Free energy of the Blume–Capel model on a two-dimensional net with coordination 5 and 6

The infinite net has sites A, B, C and D in each cell (x,y). The bonds are A–B, A–C, A–C(1,−1), A–D, A–D(−1,0), B–C, B–C(1,0), B–D, B–D(0,−1), C–D, C–D(−1,0) and their translates, where a bare letter means cell 0. Each site has a spin σ = +1, 0 or −1. The Boltzmann weight has a factor (4/5)^(σᵢσⱼ) for each bond and 6^(σᵢ²) for each site. Z sums these weights on a box of N sites with free boundaries. Bound p = lim (ln Z)/N, which is −βf per site.

Bounds are rounded outwards (lower ones down, upper ones up). Gaps and percentages come from the printed numbers.

Give the states +, 0, − independent probabilities (6/13, 1/13, 6/13) on every site. By Gibbs–Bogoliubov, p is at least any state's entropy plus its mean log weight, here 0.9110 + (12/13) ln 6, so p ≥ 2.5649.

Order the sites by y, then x, then letter, and write the weight as a product of one factor W per site, which depends on that site and on a few earlier ones, its shield. Summing over the last site turns its W into a number R(shield), and so on backwards, so each site multiplies Z by between min R and max R. Moving a positive factor from some sites in one W to their translates in another leaves p unchanged, and can make R more even. Each site is numbered 0, and its shield 1, 2, … is the first k of its list, but always includes those before the semicolon, with which it interacts.
A: D(−1,0), C(1,−1); D(0,−1), B(−1,0), C(2,−1), D(1,−1), C(3,−1)
B: A, D(0,−1); D(−1,0), B(−1,0), C(2,−1), D(1,−1), C(3,−1)
C: B, A, D(−1,0), B(−1,0); C(2,−1), D(−2,0), D(1,−1)
D: C, B, A; C(2,−1), D(1,−1), C(3,−1), D(−1,0)
Shield states are listed up to reversing all spins.

With nothing moved, only the sites that interact with site 0 matter.
A: W = (4/5)^(σ₀σ₁ + σ₀σ₂) · 6^(σ₀²), so R(++) = 96/25 + 1 + 75/8 = 2843/200, R(+0) = R(0+) = 24/5 + 1 + 15/2 = 133/10, R(+−) = R(00) = 2×6 + 1 = 13.
B: W = (4/5)^(σ₀σ₁ + σ₀σ₂) · 6^(σ₀²), so R(++) = 96/25 + 1 + 75/8 = 2843/200, R(+0) = R(0+) = 24/5 + 1 + 15/2 = 133/10, R(+−) = R(00) = 2×6 + 1 = 13.
C: W = (4/5)^(σ₀σ₁ + σ₀σ₂ + σ₀σ₃ + σ₀σ₄) · 6^(σ₀²). The 41 sums run from R(++−−) = 2×6.00 + 1 = 13.00 to R(++++) = 2.46 + 1 + 14.65 = 18.11.
D: W = (4/5)^(σ₀σ₁ + σ₀σ₂ + σ₀σ₃) · 6^(σ₀²), so R(+++) = 3.07 + 1 + 11.72 = 15.79, R(++0) = R(+0+) = R(0++) = 3.84 + 1 + 9.38 = 14.22, R(+0−) = R(+−0) = R(0+−) = R(000) = 2×6.00 + 1 = 13.00, and otherwise R = 13.30.
Hence, rounding outwards, 13 × 13 × 13.00 × 13.00 ≤ e^(4p) ≤ 2843/200 × 2843/200 × 18.11 × 15.80, and 2.564 ≤ p ≤ 2.742.

At k = 2, move factors from 2,3 of C to 0,1 of A; 1,2 of C to 0,1 of B; 3,4 of C to 0,2 of D; 2,3 of D to 0,1 of B; 1,2 of D to 0,1 of C and 1,3 of D to 0,2 of C.
A: W = (4/5)^(σ₀σ₁ + σ₀σ₂) · 6^(σ₀²) · (15/14)^(σ₀σ₁), so R(++) = 144/35 + 1 + 35/4 = 1941/140, R(+0) = 36/7 + 1 + 7 = 92/7, R(+−) = 45/7 + 1 + 28/5 = 456/35, R(0+) = 24/5 + 1 + 15/2 = 133/10, R(00) = 2×6 + 1 = 13.
B: W = (4/5)^(σ₀σ₁ + σ₀σ₂) · 6^(σ₀²) · (29/28)^(σ₀σ₁) · (26/25)^(σ₀σ₁), so R(++) = 4.14 + 1 + 8.70 = 13.84, R(+0) = 5.17 + 1 + 6.96 = 13.13, R(+−) = 6.46 + 1 + 5.57 = 13.03, R(0+) = 4.80 + 1 + 7.50 = 13.30, R(00) = 2×6.00 + 1 = 13.00.
C: W = (4/5)^(σ₀σ₁ + σ₀σ₂ + σ₀σ₃ + σ₀σ₄) · 6^(σ₀²) · (14/15)^(σ₂σ₃) · (28/29)^(σ₁σ₂) · (19/20)^(σ₃σ₄) · (26/25)^(σ₀σ₁) · (21/20)^(σ₀σ₂). The 41 sums run from R(++0−) = 5.06 + 0.97 + 6.63 = 12.66 to R(+−+−) = 6.94 + 1.17 + 7.08 = 15.19.
D: W = (4/5)^(σ₀σ₁ + σ₀σ₂ + σ₀σ₃) · 6^(σ₀²) · (20/19)^(σ₀σ₂) · (25/26)^(σ₁σ₂ + σ₂σ₃) · (20/21)^(σ₁σ₃), so R(+++) = 13.53, R(++0) = R(0++) = 13.41, R(++−) = R(+−−) = 13.84, R(+0+) = 13.54, R(+00) = R(00+) = 13.30, R(+0−) = 13.65, R(+−+) = 4.70 + 1.03 + 8.13 = 13.86, R(+−0) = R(0+−) = 13.54, R(0+0) = 13.18, R(000) = 2×6.00 + 1 = 13.00.
Hence, rounding outwards, 13 × 13.00 × 12.65 × 13.00 ≤ e^(4p) ≤ 1941/140 × 13.84 × 15.19 × 13.86, and 2.558 ≤ p ≤ 2.652.

Next, arbitrary moved factors are optimized for each side separately, the lower one by a local search. The upper bound is then the Markov entropy decomposition, which replaces the entropy per site by that of a site given its shield. Gaps are relative to Δ = p − 2.2931, the gain over uniformly random states, which is 0.321 at the midpoint of the best bounds.
k | shield states | p ≥ | p ≤ | gap/Δ | time
2 | 65 | 2.581 | 2.643 | 19% | 0.3 s
3 | 83 | 2.595 | 2.631 | 11% | 0.3 s
4 | 164 | 2.607 | 2.619 | 3.7% | 0.3 s
5 | 488 | 2.6116 | 2.6153 | 1.2% | 0.8 s
6 | 1,460 | 2.6126 | 2.6146 | 0.62% | 4 s
7 | 4,376 | 2.6130 | 2.6142 | 0.37% | 58 s

The Bethe approximation, 2.6234, lies 2.9% of Δ above the best upper bound. At k = 5, the upper bound is 2.742 with nothing moved, 2.7302 with one-site factors, 2.6159 with pairs, 2.6157 with triples and 2.6153 with four-site factors, as with all factors.

The local distribution that attains the k = 7 upper bound has, uncertified, ⟨σᵢσⱼ⟩ = −0.151 and ⟨σᵢ²⟩ = 0.930, against 0 and 0.923 in the product state. With the weight 6^(σᵢ²) changed to w^(σᵢ²), w = 60/11 gives p ≤ 2.5258 and w = 33/5 gives p ≤ 2.7031. As p is convex in ln w, with slope ⟨σᵢ²⟩, chords to p ≥ 2.6130 prove 0.914 ≤ ⟨σᵢ²⟩ ≤ 0.946, averaged over sites.